Building the Kantorovich potential of three electrons on 10 sites of a triangular lattice

A finite lattice model has three electrons, at most two per site. Along two unit vectors at 60°, the sites are A (4,0), B (1,1), C (2,1), D (3,1), E (1,2), F (3,2), G (0,3), H (1,3), J (2,3), K (1,4):

       A
  B C D
   E   F
  G H J
     K

The softened Coulomb pair energy 200/√(r² + 1) is rounded to w = 141, 100, 89, 71, 63, 53 at squared distances r² = 1, 3, 4, 7, 9, 13. A pair on one site has w = 200. The mean occupations are ρ = A 0.1, B 0.1, C 0.1, D 0.1, E 0.2, F 0.2, G 0.9, H 0.3, J 0.8, K 0.2. A plan is a mixture of configurations (lists of occupied sites) with these means, and V is the least mean repulsion of any plan. No quantum state with these occupations has less.

The pair energies are
    A   B   C   D   E   F   G   H   J   K
A 200  71 100 141  71 100  53  63  71  53
B     200 141  89 141  71 100  89  71  63
C         200 141 141 100  89 100  89  71
D             200 100 141  71  89 100  71
E                 200  89 141 141 100  89
F                     200  71 100 141  89
G                         200 141  89 100
H                             200 141 141
J                                 200 141
K                                     200

Given any potential u on the sites, call a configuration's repulsion minus its sum of u its net energy. If c is the lowest of the 210 net energies, averaging gives V ≥ c + Σ u_i ρ_i. Start from the Fermi–Amaldi potential, 2/3 of Σ_j w_ij ρ_j, rounded: u = A 146, B 186, C 201, D 193, E 247, F 216, G 258, H 273, J 261, K 231. The lowest is CGJ, with c = 267 − 201 − 258 − 261 = −453, so V ≥ −453 + 734.3 = 281.3.

If every lowest configuration has at most k electrons in a set S, but ρ(S) > k, raising u on S by δ gains δ(ρ(S) − k), until a fuller configuration ties. Each step scans many sets for an S with a large gain. It lists the configurations that are lowest, then one that ties with them soonest and its present net energy.
1. S = HJK has ρ = 1.3 but gets 1 from CGJ. GHJ has 2 there, at 371 − 258 − 273 − 261 = −421, so δ = 32. Now u = (146, 186, 201, 193, 247, 216, 258, 305, 293, 263), c = −485, V ≥ 290.9.
2. S = EF has ρ = 0.4 but gets none from CGJ, GHJ. FGK has 1 there, at 260 − 216 − 258 − 263 = −477, so δ = 8. Now u = (146, 186, 201, 193, 255, 224, 258, 305, 293, 263), c = −485, V ≥ 294.1.
3. S = BEG has ρ = 1.2 but gets 1 from CGJ, FGK, GHJ. BGJ has 2 there, at 260 − 186 − 258 − 293 = −477, so δ = 8. Now u = (146, 194, 201, 193, 263, 224, 266, 305, 293, 263), c = −493, V ≥ 295.7.
4. S = ADE has ρ = 0.4 but gets none from BGJ, CGJ, FGK, GHJ. AGJ has 1 there, at 213 − 146 − 266 − 293 = −492, so δ = 1. Now u = (147, 194, 201, 194, 264, 224, 266, 305, 293, 263), c = −493, V ≥ 296.1.
5. S = ABCDEFH has ρ = 1.1 but gets 1 from AGJ, BGJ, CGJ, DGJ, EGJ, FGK, GHJ. BHJ has 2 there, at 301 − 194 − 305 − 293 = −491, so δ = 2. Now u = (149, 196, 203, 196, 266, 226, 266, 307, 293, 263), c = −495, V ≥ 296.3.

The lowest configurations can now be mixed into ρ, and such a plan attains the bound:
probability | configuration | repulsion | sum of u
0.2 | EGJ | 141 + 100 + 89 = 330 | 825
0.2 | FGK | 71 + 89 + 100 = 260 | 755
0.2 | GHJ | 141 + 89 + 141 = 371 | 866
0.1 | AGJ | 53 + 71 + 89 = 213 | 708
0.1 | BHJ | 89 + 71 + 141 = 301 | 796
0.1 | CGJ | 89 + 89 + 89 = 267 | 762
0.1 | DGJ | 71 + 100 + 89 = 260 | 755
Hence V = 0.2·330 + 0.2·260 + 0.2·371 + 0.1·213 + 0.1·301 + 0.1·267 + 0.1·260 = 296.3, which is 254.74 below the mean field, ½Σ_ij w_ij ρ_i ρ_j = 551.04. Relative to that 254.74, the gap was 5.9% initially, 2.1% after step 1, 0.24% after step 3 and 0.079% after step 4.